Weighted Anderson clusters for a spin-(½, ½, ½, 1) Heisenberg branched chain with four sites and two pendant spins per cell

Each cell n ∈ ℤ has spins aₙ, bₙ, cₙ and dₙ of lengths ½, ½, ½ and 1 (ħ = 1), and

H = Σₙ [aₙ·bₙ + bₙ·cₙ + bₙ·dₙ + dₙ·bₙ₊₁].

Bound the ground-state energy per cell, e, by sharing each coupling among its copies in a finite cluster, equally and then optimally.

Gaps and percentage ranges come from the printed, rounded bounds, and the ranges are rounded outwards (lower ends down, upper ends up).

If the translates of K add up to H, then e is at least K's lowest level. All bounds are verified and rounded outwards. On the consecutive sites d₁, a₂, b₂, c₂, d₂ (written d₁…d₂), equal shares give

K = a₂·b₂ + b₂·c₂ + b₂·d₂ + d₁·b₂.

For total spin 5/2, with d₁ + a₂, d₁ + a₂ + b₂ and d₁ + a₂ + b₂ + c₂ of lengths (½, 1, 3/2), (3/2, 1, 3/2), (3/2, 2, 3/2) or (3/2, 2, 5/2), the matrix is [[1, 0, 0, 0], [0, −13/8, 7√15/40, √210/20], [0, 7√15/40, 33/40, −√14/20], [0, √210/20, −√14/20, 4/5]]. The sectors of K begin at −1 for total spin ½ (6 multiplets), −1.5 for 3/2 (7), −2 for 5/2 (4) and 1.5 for 7/2 (1). So e ≥ −2.

On a₁…d₂, equal shares give

K = (1/2) (a₁·b₁ + a₂·b₂ + b₁·c₁ + b₂·c₂ + b₁·d₁ + b₂·d₂) + d₁·b₂.

The lowest sectors of K begin at −1.628 for total spin 0 (19 multiplets), −1.767 for 1 (43), −1.965 for 2 (40) and −2.0961 for 3 (22). So e ≥ −2.097.

The lowest multiplet has ⟨a₁·b₁⟩ = −0.40 and ⟨a₂·b₂⟩ = −0.28; ⟨b₁·c₁⟩ = −0.40 and ⟨b₂·c₂⟩ = −0.28; ⟨b₁·d₁⟩ = −0.66 and ⟨b₂·d₂⟩ = −0.55. To first order, moving part of a positive coupling to a copy with a higher mean raises the level. Optimizing and rounding gives

K = 0.02 a₁·b₁ + 0.98 a₂·b₂ + 0.02 b₁·c₁ + 0.98 b₂·c₂ + 0.04 b₁·d₁ + 0.96 b₂·d₂ + d₁·b₂.

The lowest sectors of K begin at −1.978 for total spin 1, −1.989 for 2, −1.999 for 3 and −1.931 for 4. So e ≥ −1.999.

Matrix-product states of bond dimension χ give e ≤ −1.969 (χ = 2) and −1.971 (χ = 4 to 48). For 12 of the 26 clusters tried, picked by their results, the table has the lower bound with equal shares, that level's total spin, and the bound with optimized shares. A gap is the distance to −1.971 as a fraction of |e| ≈ 1.971.

cluster | spins | states | equal shares | total spin | gap | optimized | gap | time
d₁…d₂ | 5 | 72 | −2 | 5/2 | 1.5% | −2 | 1.5% | 0.01 s
c₁…d₂ | 6 | 144 | −2 | degenerate | 1.5% | −2 | 1.5% | 0.01 s
a₁…c₂ | 7 | 192 | −2.283 | 2 | 16% | −2.283 | 16% | 0.01 s
b₁…d₂ | 7 | 288 | −2.130 | 5/2 | 8.1% | −2.000 | 1.5% | 0.03 s
c₁…a₃ | 7 | 288 | −2 | degenerate | 1.5% | −2 | 1.5% | 0.01 s
d₁…b₃ | 7 | 288 | −2.130 | 5/2 | 8.1% | −2.000 | 1.5% | 0.04 s
a₁…d₂ | 8 | 576 | −2.097 | 3 | 6.4% | −1.999 | 1.4% | 0.07 s
d₁…d₃ | 9 | 1728 | −1.986 | 4 | 0.76% | −1.985 | 0.71% | 0.2 s
c₁…d₃ | 10 | 3456 | −1.986 | degenerate | 0.76% | −1.985 | 0.71% | 0.2 s
b₁…d₃ | 11 | 6912 | −2.068 | 4 | 4.9% | −1.984 | 0.66% | 0.5 s
a₁…d₃ | 12 | 13824 | −2.042 | 9/2 | 3.6% | −1.984 | 0.66% | 0.7 s
d₁…c₄ | 12 | 13824 | −2.042 | 9/2 | 3.6% | −1.984 | 0.66% | 0.6 s

So −1.984 ≤ e ≤ −1.971. The lower bound comes from the row d₁…c₄, whose shares are listed below. The cluster a₁…c₂, which cuts d₀·b₁ on the left and b₂·d₂ on the right, leaves an optimized gap of 0.312, which is 11 times the 0.029 of b₁…d₂, which cuts a₁·b₁, d₀·b₁ on the left and d₂·b₃ on the right. On d₁…d₃ optimizing gains 0.001. With the rest kept equal, reweighting aₙ·bₙ alone recovers under 0.1% of the unrounded gain; bₙ·cₙ alone, under 0.1%; bₙ·dₙ alone, 70%; dₙ·bₙ₊₁ alone, 70% (separate gains need not add up).

On d₁…c₄, the rounded shares below, listed from left to right, prove e ≥ −1.984. At the optimum, some state of the lowest level gives all copies of a term one mean. The means are uncertified.

term | copies' means at equal shares | new shares | common mean at the optimum | trial state
aₙ·bₙ | −0.31, −0.31, −0.40 | 0.44, 0.55, 0.01 | −0.340 | −0.344
bₙ·cₙ | −0.31, −0.31, −0.40 | 0.44, 0.55, 0.01 | −0.340 | −0.344
bₙ·dₙ | −0.74, −0.75 | 0.48, 0.52 | −0.655 | −0.641
dₙ·bₙ₊₁ | −0.62, −0.56, −0.68 | 0.41, 0.56, 0.03 | −0.648 | −0.641

The classical energy is −1.5, so fluctuations deepen it by 31.4 to 32.3%. Linear spin-wave theory gives −1.9630, above [−1.984, −1.971].

With coupling J on dₙ·bₙ₊₁, the cluster a₁…d₂ has these rounded best shares. The upper bounds use χ ≤ 16.

J | equal-share bound | shares of aₙ·bₙ | bₙ·cₙ | bₙ·dₙ | e ≥ | e ≤
0.25 | −1.593 | 0.1, 0.9 | 0.1, 0.9 | 0.1, 0.9 | −1.5851 | −1.5813
0.5 | −1.731 | 0.1, 0.9 | 0.1, 0.9 | 0.1, 0.9 | −1.702 | −1.688
1.5 | −2.526 | 0, 1 | 0, 1 | 0, 1 | −2.362 | −2.321
2 | −2.984 | 0, 1 | 0, 1 | 0, 1 | −2.766 | −2.717